A characteristic polynomial for Rydberg atoms with blockade on two triangles that share a side

The bonds ⟨ij⟩ are 1–2, 1–3, 2–3, 2–4, 3–4. Each atom is 0 or 1 (excited, at energy δ), and bonded atoms are never both excited. Each allowed flip has amplitude −g. Enclose the lowest eigenvalue E₀ for
  (a) g = 1 on sites 1, 4 and 2 elsewhere; δ = −2 on sites 1, 4 and 0 elsewhere
  (b) g = 1; δ = −3
  (c) g = 3; δ = −1
  (d) g = 1 on sites 1, 4 and 2 elsewhere; δ = −4

Bounds are rounded outwards (lower ones down, upper ones up). Percentages come from the rounded numbers as printed.

(a) No off-diagonal element is positive, so by Perron–Frobenius some ground state is nonnegative and has every symmetry. Up to the site permutations (1 4) and (2 3), the amplitudes (with their weights) are ψ₁ on 0000 (1), ψ₂ on 1000 (2), ψ₃ on 0100 (2), ψ₄ on 1001 (1). The weight w counts the configurations that share an amplitude. H is symmetric for the squared norm Σ wψ², and ⟨H⟩ = Σ wψ(Hψ)/Σ wψ². On the amplitudes, H acts as
  (Hψ)₁ = −2ψ₂ − 4ψ₃
  (Hψ)₂ = −ψ₁ − 2ψ₂ − ψ₄
  (Hψ)₃ = −2ψ₁
  (Hψ)₄ = −2ψ₂ − 4ψ₄
The sums of the principal minors, size by size, are −2 − 4 = −6; −2 − 8 + 6 = −4; 16 + 8 + 32 = 56; −48. So q(x) = det(x − H) = x⁴ + 6x³ − 4x² − 56x − 48.

Expand about a whole number just below the spectrum: q(−5 + u) = u⁴ − 14u³ + 56u² − 66u + 7. The roots u are real because H is Hermitian, and positive because the signs alternate. With cₖ the coefficient of uᵏ, Σ 1/u = −c₁/c₀ and Σ 1/u² = (c₁² − 2c₀c₂)/c₀², and each sum exceeds the term of the lowest root. Σ 1/u = 66/7 gives E₀ ≥ −4.8940 (Newton's step), and Σ 1/u² = (66² − 2·7·56)/7² gives E₀ ≥ −5 + 7/√3572 ≥ −4.8829. The quotient of the sums is a weighted mean of the roots, so E₀ ≤ −5 + 66·7/3572 ≤ −4.8706. The trial state ψ = (3, 5, 1, 11) has Hψ = (−14, −24, −6, −54) and ⟨H⟩ = (−42 − 240 − 12 − 594)/(9 + 50 + 2 + 121) = −444/91 ≤ −4.8791.

Hence −4.8829 ≤ E₀ ≤ −4.8791, a gap of 0.43% of the trial energy's depth below the best unsymmetrized configuration (at −4). Numerically (uncertified) E₀ ≈ −4.88258, so the upper bound has 92% of the slack.

(b) Now
  (Hψ)₁ = −2ψ₂ − 2ψ₃
  (Hψ)₂ = −ψ₁ − 3ψ₂ − ψ₄
  (Hψ)₃ = −ψ₁ − 3ψ₃
  (Hψ)₄ = −2ψ₂ − 6ψ₄
The minors add to −3 − 3 − 6 = −12; −2 − 2 + 9 + 16 + 18 = 39; 12 + 12 + 12 − 48 = −12; −68. So q(x) = x⁴ + 12x³ + 39x² + 12x − 68.

Now q(−7 + u) = u⁴ − 16u³ + 81u² − 142u + 44. Σ 1/u = 71/22 gives E₀ ≥ −6.6902, and Σ 1/u² = (142² − 2·44·81)/44² gives E₀ ≥ −7 + 44/√13036 ≥ −6.6147. Their quotient gives E₀ ≤ −7 + 142·44/13036 ≤ −6.5207. The trial state ψ = (1, 3, 0, 10) has Hψ = (−6, −20, −1, −66) and ⟨H⟩ = (−6 − 120 − 660)/(1 + 18 + 100) = −786/119 ≤ −6.6050.

Hence −6.6147 ≤ E₀ ≤ −6.6050, a gap of 1.6% of the trial energy's depth below the best unsymmetrized configuration (at −6). Numerically E₀ ≈ −6.60984, so the lower bound has 50% of the slack.

(c) Now
  (Hψ)₁ = −6ψ₂ − 6ψ₃
  (Hψ)₂ = −3ψ₁ − ψ₂ − 3ψ₄
  (Hψ)₃ = −3ψ₁ − ψ₃
  (Hψ)₄ = −6ψ₂ − 2ψ₄
The minors add to −1 − 1 − 2 = −4; −18 − 18 + 1 − 16 + 2 = −49; 36 + 36 + 36 + 16 = 124; 252. So q(x) = x⁴ + 4x³ − 49x² − 124x + 252.

Now q(−8 + u) = u⁴ − 28u³ + 239u² − 620u + 156. Σ 1/u = 155/39 gives E₀ ≥ −7.7484, and Σ 1/u² = (620² − 2·156·239)/156² gives E₀ ≥ −8 + 156/√309832 ≥ −7.7198. Their quotient gives E₀ ≤ −8 + 620·156/309832 ≤ −7.6878. The trial state ψ = (7, 6, 3, 6) has Hψ = (−54, −45, −24, −48) and ⟨H⟩ = (−378 − 540 − 144 − 288)/(49 + 72 + 18 + 36) = −54/7 ≤ −7.7142.

Hence −7.7198 ≤ E₀ ≤ −7.7142, a gap of 0.098% of the trial energy's depth below the best unsymmetrized configuration (at −2). Numerically E₀ ≈ −7.71893, so the upper bound has 84% of the slack.

(d) Now
  (Hψ)₁ = −2ψ₂ − 4ψ₃
  (Hψ)₂ = −ψ₁ − 4ψ₂ − ψ₄
  (Hψ)₃ = −2ψ₁ − 4ψ₃
  (Hψ)₄ = −2ψ₂ − 8ψ₄
The minors add to −4 − 4 − 8 = −16; −2 − 8 + 16 + 30 + 32 = 68; 40 + 16 + 64 − 120 = 0; −304. So q(x) = x⁴ + 16x³ + 68x² − 304.

Now q(−9 + u) = u⁴ − 20u³ + 122u² − 252u + 101. Σ 1/u = 252/101 gives E₀ ≥ −8.5993, and Σ 1/u² = (252² − 2·101·122)/101² gives E₀ ≥ −9 + 101/√38860 ≥ −8.4877. Their quotient gives E₀ ≤ −9 + 252·101/38860 ≤ −8.3450. The trial state ψ = (1, 3, 0, 12) has Hψ = (−6, −25, −2, −102) and ⟨H⟩ = (−6 − 150 − 1224)/(1 + 18 + 144) = −1380/163 ≤ −8.4662.

Hence −8.4877 ≤ E₀ ≤ −8.4662, a gap of 4.6% of the trial energy's depth below the best unsymmetrized configuration (at −8). Numerically E₀ ≈ −8.4785, so the upper bound has 57% of the slack.